Replacing the long-range repulsion in an 11-dot piece of the square lattice by a short-range lower bound

The dots, with one orbital each, lie on a square grid:

 1   2   3   4
 5   6   7
 8   9  10  11

The 14 nearest-neighbour bonds are 1–2–3–4, 5–6–7, 8–9–10–11, 1–5, 2–6, 3–7, 5–8, 6–9 and 7–10. The Hamiltonian is H = −t Σ hᵢⱼ + U Σ nᵢ↑nᵢ↓ + Σ Vᵢⱼnᵢnⱼ, where hᵢⱼ = Σσ (c†ᵢσ cⱼσ + h.c.) hops along a bond. Here t = 1 and U = 6, so energies are in units of t. The last sum has each pair of dots once. At r spacings apart, Vᵢⱼ is 2/r rounded to 0.01.

E₀ is the lowest energy of this finite extended Hubbard model with three electrons. How much of the repulsion can a short-range model keep, while staying below it as an operator?

Bounds are rounded outwards (lower ones down, upper ones up), and the uniform repulsion W is rounded down. Errors come from the printed numbers.

Up to one-body terms the repulsion is ½Σᵢⱼ Vᵢⱼnᵢnⱼ, with Vᵢᵢ = U. Some of its rows are:
dot 1: 6.00, 2.00, 1.00, 0.67, 2.00, 1.41, 0.89, 1.00, 0.89, 0.71, 0.55
dot 2: 2.00, 6.00, 2.00, 1.00, 1.41, 2.00, 1.41, 0.89, 1.00, 0.89, 0.71
dot 3: 1.00, 2.00, 6.00, 2.00, 0.89, 1.41, 2.00, 0.71, 0.89, 1.00, 0.89
dot 4: 0.67, 1.00, 2.00, 6.00, 0.63, 0.89, 1.41, 0.55, 0.71, 0.89, 1.00
dot 5: 2.00, 1.41, 0.89, 0.63, 6.00, 2.00, 1.00, 2.00, 1.41, 0.89, 0.63
dot 6: 1.41, 2.00, 1.41, 0.89, 2.00, 6.00, 2.00, 1.41, 2.00, 1.41, 0.89

Put xᵢ = nᵢ − ρᵢ, with ρ = (0.22, 0.29, 0.37, 0.24, 0.31, 0.27, 0.18, 0.22, 0.29, 0.37, 0.24) rounded from the symmetry-averaged density of H's numerical ground state, so that Σxᵢ = 0; all eigenvalues below are on such neutral vectors. If V − W is positive semidefinite on them, dropping ½x·(V − W)x can only lower the energy. This is Onsager's argument, and it leaves the repulsion W and a one-body potential. The simpler model's ground state, tried in the full H, also gives an upper bound. A uniform on-site W can be as large as V's least eigenvalue, 3.068, whose charge pattern is (0.23, −0.36, 0.27, −0.05, −0.34, 0.50, −0.35, 0.23, −0.36, 0.27, −0.05). With W = 3.06, the dropped term's mean in H's numerical ground state is spread over V's eigenvectors as follows.

eigenvalue v | ⟨x²⟩ along it | ½(v − 3.06)⟨x²⟩
3.068 | 0.2737 | 0.001
3.427 | 0.3021 | 0.055
3.530 | 0.2806 | 0.066
3.935 | 0.2439 | 0.107
4.130 | 0.2586 | 0.138
4.204 | 0.2289 | 0.131
5.226 | 0.1962 | 0.212
5.343 | 0.2121 | 0.242
7.100 | 0.1024 | 0.207
7.615 | 0.1203 | 0.274

A small semidefinite program then chooses, for each of three ranges, a W that is positive semidefinite on neutral vectors and makes that mean nearly least, and V − W ⪰ 0 is checked exactly after rounding. The table has one entry of each symmetry class where some W isn't 0.

dot or pair | V | W on-site | W up to one bond | W up to two bonds
1 | 6.00 | 3.52 | 4.76 | 5.12
2 | 6.00 | 3.00 | 4.26 | 4.89
3 | 6.00 | 2.96 | 4.63 | 4.96
4 | 6.00 | 4.28 | 4.86 | 4.90
5 | 6.00 | 2.94 | 4.12 | 4.73
6 | 6.00 | 2.76 | 3.82 | 4.72
7 | 6.00 | 3.28 | 3.91 | 4.92
1–2 | 2.00 | 0 | 0.74 | 1.04
1–5 | 2.00 | 0 | 0.70 | 1.02
2–3 | 2.00 | 0 | 0.63 | 1.05
2–6 | 2.00 | 0 | 0.34 | 0.83
3–4 | 2.00 | 0 | 0.95 | 1.01
3–7 | 2.00 | 0 | 0.49 | 1.00
5–6 | 2.00 | 0 | 0.31 | 0.79
6–7 | 2.00 | 0 | 0.44 | 0.86
1–3 | 1.00 | 0 | 0 | 0.14
1–6 | 1.41 | 0 | 0 | 0.39
1–8 | 1.00 | 0 | 0 | 0.31
2–4 | 1.00 | 0 | 0 | 0.24
2–5 | 1.41 | 0 | 0 | 0.27
2–7 | 1.41 | 0 | 0 | 0.38
2–9 | 1.00 | 0 | 0 | −0.06
3–6 | 1.41 | 0 | 0 | 0.36
3–10 | 1.00 | 0 | 0 | 0.10
4–7 | 1.41 | 0 | 0 | 0.50
5–7 | 1.00 | 0 | 0 | −0.04

Each interacting model's energy is certified by Cholesky factorization in every spin sector, in about 0.04 s. The best determinant found gives −3.001, which is 0.262 above the last row's upper bound. Errors are measured from that bound, as shares of this correlation energy.

W | largest eigenvalue of V − W | dropped term's mean in H's state | Σ⟨nᵢ↑nᵢ↓⟩ in the simpler model | E₀ ≥ | E₀ ≤ | lower bound's error
none (Hartree) | 7.62 | 4.829 | 0.19 | −8.515 | −2.554 | 2005%
uniform on-site | 4.56 | 1.433 | 0.06 | −4.803 | −3.136 | 588%
on-site | 4.22 | 1.194 | 0.07 | −4.565 | −3.127 | 497%
up to one bond | 2.16 | 0.345 | 0.04 | −3.626 | −3.244 | 139%
up to two bonds | 1.17 | 0.124 | 0.04 | −3.392 | −3.258 | 49%
all of V | 0.00 | 0.000 | 0.04 | −3.264 | −3.263 | –

Cutting V off in the fluctuations x, while keeping the one-body potential, isn't safe. Taking U alone or U and the bonds' Vᵢⱼ as W leaves least eigenvalues of −2.93 and −2.36 in V − W, and gives energies of about −1.489 and −2.853, both above E₀.